Stability against breakup of charges (−1, −1, −1, −1, +4) of masses (10, 10, 5, 1.5, 1)

Five point charges move in continuous three-dimensional space, with H = Σ pᵢ²/2mᵢ + Σᵢ<ⱼ qᵢqⱼ/rᵢⱼ and ħ = 1. Particles 1 to 5 have charges −1, −1, −1, −1, +4 and masses 10, 10, 5, 1.5, 1. E is the bottom of the spectrum, at zero total momentum, with identical particles symmetric in space. Labels such as 15 name groups of particles. Is there a bound state, and by how much?

All bounds are rounded outwards (lower ones down, upper ones up). Percentages come from the printed numbers and, except the first trial function's, are rounded down.

By the HVZ theorem the continuum starts at the lowest breakup into two fragments. A trial energy proves binding only against lower bounds on those. A fragment with no attraction counts as 0, and a pair with attraction −g/r and ν = 1/mᵢ + 1/mⱼ has −g²/(2ν). Triples are bounded below by a verified local energy (Barta) or by their pairs, and quadruples by a splitting into triples. Upper bounds come from Gaussians or from their own breakups. Rounded outwards:
15, 25: g = 4, ν = 1.1, energy [−7.2728, −7.2727]
35: g = 4, ν = 1.2, energy [−6.6667, −6.6666]
45: g = 4, ν = 5/3, energy −4.8
125: [−15.1867, −15.1663], at least 100% below its pair 15
135, 235: [−14.1136, −14.0918], at least 93% below its pair 15
145, 245: [−11.4737, −11.4529], at least 57% below its pair 15
345: [−10.7429, −10.7236], at least 60% below its pair 35
1235: [−20.8282, −19.8648]
1245: [−18.1069, −17.5736]
1345, 2345: [−17.0117, −16.5161]

The breakups, up to symmetry, are:
fragments | their charges | energy
1235 + 4 | +1, −1 | [−20.8282, −19.8648]
1245 + 3 | +1, −1 | [−18.1069, −17.5736]
1345 + 2 | +1, −1 | [−17.0117, −16.5161]
125 + 34 | +2, −2 | [−15.1867, −15.1663]
135 + 24 | +2, −2 | [−14.1136, −14.0918]
145 + 23 | +2, −2 | [−11.4737, −11.4529]
345 + 12 | +2, −2 | [−10.7429, −10.7236]
134 + 25 | −3, +3 | [−7.2728, −7.2727]
124 + 35 | −3, +3 | [−6.6667, −6.6666]
123 + 45 | −3, +3 | −4.8
1234 + 5 | −4, +4 | 0
The lowest is 1235 + 4. If the lowest breakup has oppositely charged fragments, their 1/r tail binds them. Here every breakup is of that type. So the system is bound whatever a trial function gives.

A first trial function is exp(−Σ aᵢⱼrᵢⱼ²), with a₁₅ = a₂₅ = 2.7, a₃₅ = 1.9, a₄₅ = 0.17 and the rest zero. Its kinetic energy is (3/2)Σaν ≈ (3/2)(2 × 2.7 × 1.1 + 1.9 × 1.2 + 0.17 × 5/3) ≈ 12.76. Each ⟨1/r⟩ is √(8/(πΩ)), where Ω is the pair's resistance in a network of conductances aᵢⱼ: Ω₁₂ = 0.7407, Ω₁₃ = Ω₂₃ = 0.8967, Ω₁₄ = Ω₂₄ = 6.253, Ω₁₅ = Ω₂₅ = 0.3704, Ω₃₄ = 6.409, Ω₃₅ = 0.5263, Ω₄₅ = 5.882. The potential energy is 1.854 + 2 × 1.685 + 2 × 0.6382 − 8 × 2.622 + 0.6303 − 4 × 2.200 − 4 × 0.6580 ≈ −25.28. The total, about −12.52, is 40% short of −20.8282.

Sums of such Gaussians, symmetrized and with every aᵢⱼ locally optimized as a random search adds terms, under a growing cap on their widths, give in ball arithmetic the upper bounds U. Margins are relative, and rounded down.
Gaussians | U | margin below −20.8282 | below −19.8648 (no proof) | seconds
1 | −17.96 | −13.8% | −9.59% | 0.04
4 | −20.03 | −3.84% | 0.831% | 0.2
12 | −20.53 | −1.44% | 3.34% | 0.9
35 | −20.6606 | −0.805% | 4.00% | 2.6
100 | −20.6876 | −0.676% | 4.14% | 8.4
300 | −20.6914 | −0.657% | 4.16% | 44

The system is bound, as argued above. But U doesn't get below −20.8282, so no least binding energy is proved. A separate splitting of H into triples gives E ≥ −22.498, so the binding energy is at most 2.64.

In the last trial state (⟨1/r⟩ is rounded so as to raise the energy, and ⟨r⟩ is uncertified):
pairs | qᵢqⱼ | ⟨1/r⟩ | ⟨r⟩ | ⟨r⟩ of the pair alone
12 | +1 | 3.5618 | 0.355 | –
13, 23 | +1 | 3.0646 | 0.419 | –
14, 24 | +1 | 1.4530 | 0.979 | –
15, 25 | −4 | 4.2884 | 0.334 | 0.413
34 | +1 | 1.3716 | 1.02 | –
35 | −4 | 3.6839 | 0.392 | 0.450
45 | −4 | 1.5769 | 0.970 | 0.625